The order of 2 forms of CH₂BN, by two-sided energy bounds

A. H₂BCN is planar (yz), with B–C–N in that order along the twofold axis z. It has B–H = 1.20 Å, B–C = 1.53 Å, C–N = 1.16 Å and ∠HBC = 119°. Its state is the lowest ¹A₁ in C₂v, from 6a₁² 1b₂² 7a₁² 1b₁² 2b₂².
B. H₂BNC is planar (yz), with B–N–C in that order along the twofold axis z. It has B–H = 1.20 Å, B–N = 1.43 Å, N–C = 1.18 Å and ∠HBN = 119°. Its state is the lowest ¹A₁ in C₂v, from 6a₁² 1b₂² 1b₁² 7a₁² 2b₂².

At each geometry Ĥ is the Coulomb Hamiltonian of 10 electrons (10 more are frozen) in 10 orbitals: the highest occupied orbitals of restricted Hartree–Fock in cc-pVDZ, and the virtual combinations that complete the STO-3G space by largest overlap, less the highest 2. Its rounded integrals define a finite-basis problem, not the continuum one. Bound the energy differences, in mEh, from k Lanczos steps on each Hartree–Fock (HF) determinant. Bounds are rounded outwards. Widths are taken from the printed bounds; other table entries, intermediate steps and diagnostics use unrounded values.

As exceptions, Ritz differences, bounds on differences and percentages based on them come from bounds that are already rounded.

Count each spectrum from its own HF energy (−118.152 Eh for A), so that the first Lanczos element is a₁ = 0. Later diagonal elements are a_k, and off-diagonal ones b_k. β is the second level rounded down, proved by an untimed Cholesky factorization of the whole matrix with its lowest state lifted. Percentages are the largest uncertified weights of excitations.
form | HF energy | states | second level | β | largest part of b₁² | b₁ | a₂ | b₂
A | 0 | 4984 | 72% 1b₁ → 2b₁ | 235 | 19% 1b₁ 2b₂ → 3b₂ 3b₁ | 361.93 | 1449.58 | 573.59
B | −5.36079 | 4984 | 63% 1b₁ → 2b₁ | 262 | 12% 1b₁ 2b₂ → 3b₂ 3b₁ | 321.53 | 1463.61 | 640.86

The lowest Ritz value U is an upper bound, and Temple's U − σ²/(β − U) a lower one. Lehmann's, the best from the same moments, is the lowest level after adding the diagonal element that makes β an eigenvalue. Take k = 2. For A, U = 1449.58/2 − √(1449.58²/4 + 361.93²) ≈ −85.34, with the residual σ = 573.59×85.34/√(361.93² + 85.34²) = 131.64, so Temple gives −85.34 − 131.64²/320.34 ≈ −139.5. Lehmann's extra element is 235 + 573.59²/(1449.58 − 235 + 361.93²/235) = 420.7, which gives −132.7. For B, U = 1463.61/2 − √(1463.61²/4 + 321.53²) ≈ −67.52, with the residual σ = 640.86×67.52/√(321.53² + 67.52²) = 131.71, so Temple gives −67.52 − 131.71²/329.52 ≈ −120.2. Lehmann's extra element is 262 + 640.86²/(1463.61 − 262 + 321.53²/262) = 519.3, which gives −111.9.

To enclose the difference between B and A (uncertified, 11.90), start from that of the HF energies, add a bound on the first one's correlation energy, and subtract the opposite bound on the second's. The correlation energies shown use Lehmann's bound:
k | ms | correlation, A | correlation, B | Ritz difference (no bound) | Temple | Lehmann | width/difference
1 | 110 | [−557.5, 0] | [−394.6, 0] | −5.4 | [−400.0, 552.2] | [−400.0, 552.2] | 80
2 | 200 | [−132.7, −85.3] | [−111.9, −67.5] | 12.4 | [−40.3, 66.7] | [−32.0, 59.9] | 7.7
3 | 300 | [−102.4, −92.6] | [−83.7, −75.4] | 11.84 | [1.0, 24.9] | [3.5, 21.7] | 1.5
4 | 400 | [−97.4, −94.2] | [−79.7, −77.2] | 11.64 | [7.6, 16.9] | [9.1, 14.9] | 0.49
6 | 590 | [−95.48, −94.99] | [−78.08, −77.84] | 11.79 | [11.36, 12.89] | [11.54, 12.28] | 0.062
8 | 800 | [−95.231, −95.143] | [−77.937, −77.907] | 11.88 | [11.824, 12.090] | [11.845, 11.964] | 0.010
10 | 980 | [−95.185, −95.167] | [−77.920, −77.915] | 11.89 | [11.880, 11.932] | [11.886, 11.910] | 0.0020

Against the uncertified −95.17 and −77.92, the printed upper bounds at k = 4 are off by 0.97 and 0.72, which cancel to 0.25 in their difference. In the enclosure they add, along with Lehmann's 2.23 and 1.78, to 5.7 before its own rounding. The first row to prove that B lies above A is k = 3. Hartree–Fock has them the other way round, by 5.4.

form | largest weights (uncertified) | correlation, k = 10 | above A | kJ/mol | CCSD(T), kJ/mol
A | 93% RHF | [−95.185, −95.167] | 0 | 0 | 0
B | 94% RHF | [−77.920, −77.915] | [11.886, 11.910] | [31.20, 31.27] | 11.6

No other symmetry of the same spin in this space falls below these bounds. The last column, uncertified, correlates the valence electrons in all of cc-pVDZ. It puts B 63% below the middle of its interval, an effect of the small space that the bounds do not cover.